Keeping one direction of a positive remainder for a quadratic-plus-cubic potential in three dimensions

(a) A particle in three dimensions has H = −∇² + V with V = 9r³ − 9r² (ħ²/2m = 1). E₀ is its lowest energy with angular momentum ℓ = 2. Compare V with a solvable potential, then improve that bound by the Cauchy–Schwarz inequality.
(b) As in (a), with ℓ = 3.

Bounds are rounded outwards (lower ones down, upper ones up). Percentages come from the rounded numbers as printed.

(a) Writing ψ = r²Yf(r), with Y a spherical harmonic, makes f a radial function in 7 dimensions, with ∇²f = f″ + 6f′/r and weight r⁶.

With the Coulomb potential V₀ = −18/r, H₀ has levels eₙ = −81/(n + 3)². It has φ = e^(−3r) at energy e₀ = −9 and a gap Δ = 63/16 above it. The remainder P = V − V₀ − 87/5 is nonnegative,
  r(V − V₀ − 87/5) = 9r⁴ − 9r³ − 87r/5 + 18 = 9(r² − r/2 − 7/10)² + (207/20)(r − 79/69)² + 13/575 ≥ 0
and dropping it gives E₀ ≥ −9 + 87/5 = 42/5.

Keep instead P ≥ |Pφ⟩⟨Pφ|/⟨P⟩ and H₀ ≥ e₀ + Δ(1 − |φ⟩⟨φ|). Their sum exceeds e₀ by at least the lower eigenvalue δ of a 2 × 2 matrix on the span of φ and Pφ, with trace Δ + ⟨P²⟩/⟨P⟩ and determinant Δ⟨P⟩. Averaging over the normalized φ², ⟨rⁿ⁺¹⟩/⟨rⁿ⟩ = (n + 7)/6, so ⟨1/r²⟩ = 6/5, ⟨1/r⟩ = 1, ⟨r⟩ = 7/6, ⟨r²⟩ = 14/9, ⟨r³⟩ = 7/3, ⟨r⁴⟩ = 35/9, ⟨r⁵⟩ = 385/54 and ⟨r⁶⟩ = 385/27. Then
  ⟨P⟩ = ⟨9r³ − 9r² − 87/5 + 18/r⟩ = 21 − 14 − 87/5 + 18 = 38/5
  ⟨P²⟩ = ⟨81r⁶ − 162r⁵ + 81r⁴ − 1566r³/5 + 3186r²/5 − 324r + 7569/25 − 3132/(5r) + 324/r²⟩ = 1155 − 1155 + 315 − 3654/5 + 4956/5 − 378 + 7569/25 − 3132/5 + 1944/5 = 6564/25
  trace = 63/16 + (6564/25)/(38/5) = 58497/1520 and determinant = 1197/40
so E₀ ≥ 42/5 + δ = 42/5 + 58497/3040 − √((58497/3040)² − 1197/40) > 9.1. From above, φ itself gives E₀ ≤ 42/5 + 38/5 = 16.

The state f = e^(−a²r²/2) has ⟨rⁿ⁺²⟩/⟨rⁿ⟩ = (n + 7)/(2a²) and ⟨r⟩ = 16/(5√π·a), and kinetic energy 7a²/2. So ⟨H⟩ = 7a²/2 + 576/(5√π·a³) − 63/(2a²), which has a minimum near a = 1.67, and a = 3/2 gives E₀ ≤ 63/8 + 512/(15√π) − 14 < 13.2.

So 9.1 ≤ E₀ ≤ 13.2, a gap of 30% of the height above the bottom of the well (13.6). Numerically (uncertified) E₀ ≈ 12.29. On the same scale the lower bounds 8.4 and 9.1 miss it by 29% and 23%, and the upper bounds 16.0 and 13.2 by 27% and 6.7%. The projection recovers 18% of what dropping P lost. Temple's inequality can't use this φ and this gap, because ⟨P⟩ ≥ Δ.

(b) Writing ψ = r³Yf(r), with Y a spherical harmonic, makes f a radial function in 9 dimensions, with ∇²f = f″ + 8f′/r and weight r⁸.

With the Coulomb potential V₀ = −24/r, H₀ has levels eₙ = −144/(n + 4)². It has φ = e^(−3r) at energy e₀ = −9 and a gap Δ = 81/25 above it. The remainder P = V − V₀ − 45/2 is nonnegative,
  r(V − V₀ − 45/2) = 9r⁴ − 9r³ − 45r/2 + 24 = 9(r² − r/2 − 5/6)² + (51/4)(r − 20/17)² + 7/68 ≥ 0
and dropping it gives E₀ ≥ −9 + 45/2 = 27/2.

Averaging over the normalized φ², ⟨rⁿ⁺¹⟩/⟨rⁿ⟩ = (n + 9)/6, so ⟨1/r²⟩ = 9/14, ⟨1/r⟩ = 3/4, ⟨r⟩ = 3/2, ⟨r²⟩ = 5/2, ⟨r³⟩ = 55/12, ⟨r⁴⟩ = 55/6, ⟨r⁵⟩ = 715/36 and ⟨r⁶⟩ = 5005/108. Then
  ⟨P⟩ = ⟨9r³ − 9r² − 45/2 + 24/r⟩ = 165/4 − 45/2 − 45/2 + 18 = 57/4
  ⟨P²⟩ = ⟨81r⁶ − 162r⁵ + 81r⁴ − 405r³ + 837r² − 432r + 2025/4 − 1080/r + 576/r²⟩ = 15015/4 − 6435/2 + 1485/2 − 7425/4 + 4185/2 − 648 + 2025/4 − 810 + 2592/7 = 26139/28
  trace = 81/25 + (26139/28)/(57/4) = 228598/3325 and determinant = 4617/100
so E₀ ≥ 27/2 + δ = 27/2 + 114299/3325 − √((114299/3325)² − 4617/100) > 14.1. From above, φ itself gives E₀ ≤ 27/2 + 57/4 = 111/4 < 27.8.

The state f = e^(−a²r²/2) has ⟨rⁿ⁺²⟩/⟨rⁿ⟩ = (n + 9)/(2a²) and ⟨r⟩ = 128/(35√π·a), and kinetic energy 9a²/2. So ⟨H⟩ = 9a²/2 + 1152/(7√π·a³) − 81/(2a²), which has a minimum near a = 1.73, and a = 2 gives E₀ ≤ 18 + 144/(7√π) − 81/8 = 63/8 + 144/(7√π) < 19.5.

So 14.1 ≤ E₀ ≤ 19.5, a gap of 28% of the height above the bottom of the well (19.1). Numerically (uncertified) E₀ ≈ 17.74. On the same scale the lower bounds 13.5 and 14.1 miss it by 22% and 19%, and the upper bounds 27.8 and 19.5 by 53% and 9.2%. The projection recovers 14% of what dropping P lost. Temple's inequality can't use this φ and this gap, because ⟨P⟩ ≥ Δ.